A spin-4 Bose gas with collision energies 0, 2, 4, 7, 7: bounds for all particle numbers

N bosons of spin f = 4 share one spatial mode, so each has 9 states. With n_F the number of pairs of total spin F = 0, 2, 4, 6, 8,
H = 2 n₂ + 4 n₄ + 7 n₆ + 7 n₈.
Bound the ground-state energy E_N for every N, and the energy per pair e = lim 2E_N/N².

Bounds are rounded outwards (lower ones down, upper ones up). Gaps and percentages come from the printed numbers.

The energy per pair is linear in the fractions x_F of pairs with each F, and any condensate bounds it from above. In one Zeeman state the x_F are squared Clebsch–Gordan coefficients, and the energies are about 7 for |4⟩, 7 for |3⟩, 6.056 for |2⟩, 5.378 for |1⟩ and 5.015 for |0⟩. The lowest has x = (1/9, 100/693, 162/1001, 20/99, 490/1287). Among all superpositions of two Zeeman states, the following have the two lowest interior minima. The state √p |4⟩ + √(1 − p) |−4⟩ has 7 p² + 7 (1 − p)² + (5222/1287) p(1 − p), which is 5810/1287 ≤ 4.515 at p = 1/2. The state √p |1⟩ + √(1 − p) |−1⟩ has at most 5.3783 p² + 5.3783 (1 − p)² + 8.3183 p(1 − p), which is at most 4.769 at p = 1/2. A search over all 9 amplitudes finds nothing below the best of these, so e ≤ 4.515, with x ≈ (0.111, 0.283, 0.098, 0.008, 0.500).

For k = 1, …, 8, the rank-k multipole's square, N + 2 Σ R_k(F) n_F with the 6j symbol R_k(F) = 9{4 4 F; 4 4 k}, isn't negative. So G_k = Σ R_k(F) x_F ≥ −1/(N − 1), which tends to 0. Minimizing over the x_F under such conditions bounds e from below. Start from e ≥ 0 at x₀ = 1, and each time impose the violated one that gains most.
1. G₁ = (−20 x₀ − 17 x₂ − 10 x₄ + x₆ + 16 x₈)/20 is −1 there. Imposing G₁ ≥ 0 gives e ≥ 3.888, at x₀ = 4/9 and x₈ = 5/9. In its place, G₃ (which was −1.0) would give 2.627, G₇ (which was −1.0) would give 1.594 and G₅ (which was −1.0) would give 1.396.
2. G₃ = (−770 x₀ − 167 x₂ + 365 x₄ − 119 x₆ + 196 x₈)/770 is −10/33 there. Imposing G₃ ≥ 0 gives e ≥ 4.442, at x₀ = 1/4, x₄ = 7/26 and x₈ = 25/52. In its place, G₇ (which was −0.44) would give 4.426 and G₅ (which was −0.43) would give 4.340.
3. G₅ = (−572 x₀ + 247 x₂ − 166 x₄ + 241 x₆ + 16 x₈)/572 is −0.315 there. Imposing G₅ ≥ 0 gives e ≥ 4.493, at x₀ = 1/9, x₂ = 200/693, x₄ = 2/21 and x₈ = 50/99. In its place, G₇ (which was −0.14) would give 4.493.
All 8 now hold. As Σ x_F = 1,
2 x₂ + 4 x₄ + 7 x₆ + 7 x₈ = 346/77 + (4403/1716) G₁ + (413/234) G₃ + (41/252) G₅ + (235/91) x₆,
so for every N, (346/77) N(N − 1) − (346/77) N ≤ 2E_N ≤ (5810/1287) N(N − 1).

Unrounded, the best condensate has G₁ = 0, G₂ ≈ 0.51, G₃ = 0, G₄ ≈ 0.098, G₅ = 0, G₆ ≈ 0.0056, G₇ = 0, G₈ ≈ 0.26. With its energy rounded up to 4.515, the excess of 0.022 over 4.493 comes from the certificate's terms (multiplier times value in the unrounded state), led by (235/91)·0.00808 for x₆ (95%). The other 5% is rounding.

Any q of the bosons have at least the q-particle ground energy, so that energy per pair also bounds e. It can be taken for the plain H, or after subtracting the best multiples of the G_k.
q | levels | e ≥, plain | e ≥, with G_k | gap | time
2 | 5 | 0.000 | 4.493 | 1.9% | <1 ms
3 | 13 | 3.126 | 4.494 | 1.8% | 0.1 s
4 | 33 | 3.126 | 4.497 | 1.5% | 0.3 s
6 | 151 | 3.706 | 4.503 | 1.0% | 0.5 s
8 | 526 | 3.944 | 4.506 | 0.77% | 1 s
Gaps are shares of 256/45 − 4.515, the gain over the mean pair energy. So 4.506 ≤ e ≤ 4.515, with the lower bound from the row q = 8, whose own certificate isn't printed. With the energy capped at that upper bound, the linear program proves that the optimal condensate has 0.104 ≤ x₀ and a spin per boson, √(20 G₁), of at most 0.38.

At finite N, the bounds on E_N are:
N | ≥ (same certificate) | ≥ (linear program at this N) | ≤ (diagonalization) | ≤ (condensate)
6 | 53.9 | 53.9 | 55.6 | 67.8
8 | 107.8 | 107.8 | 110.5 | 126.5
9 | 141.5 | 141.5 | 146.7 | 162.6
12 | 269.6 | 269.6 | 274.3 | 298.0
16 | 503.2 | 503.2 | 510.3 | 541.8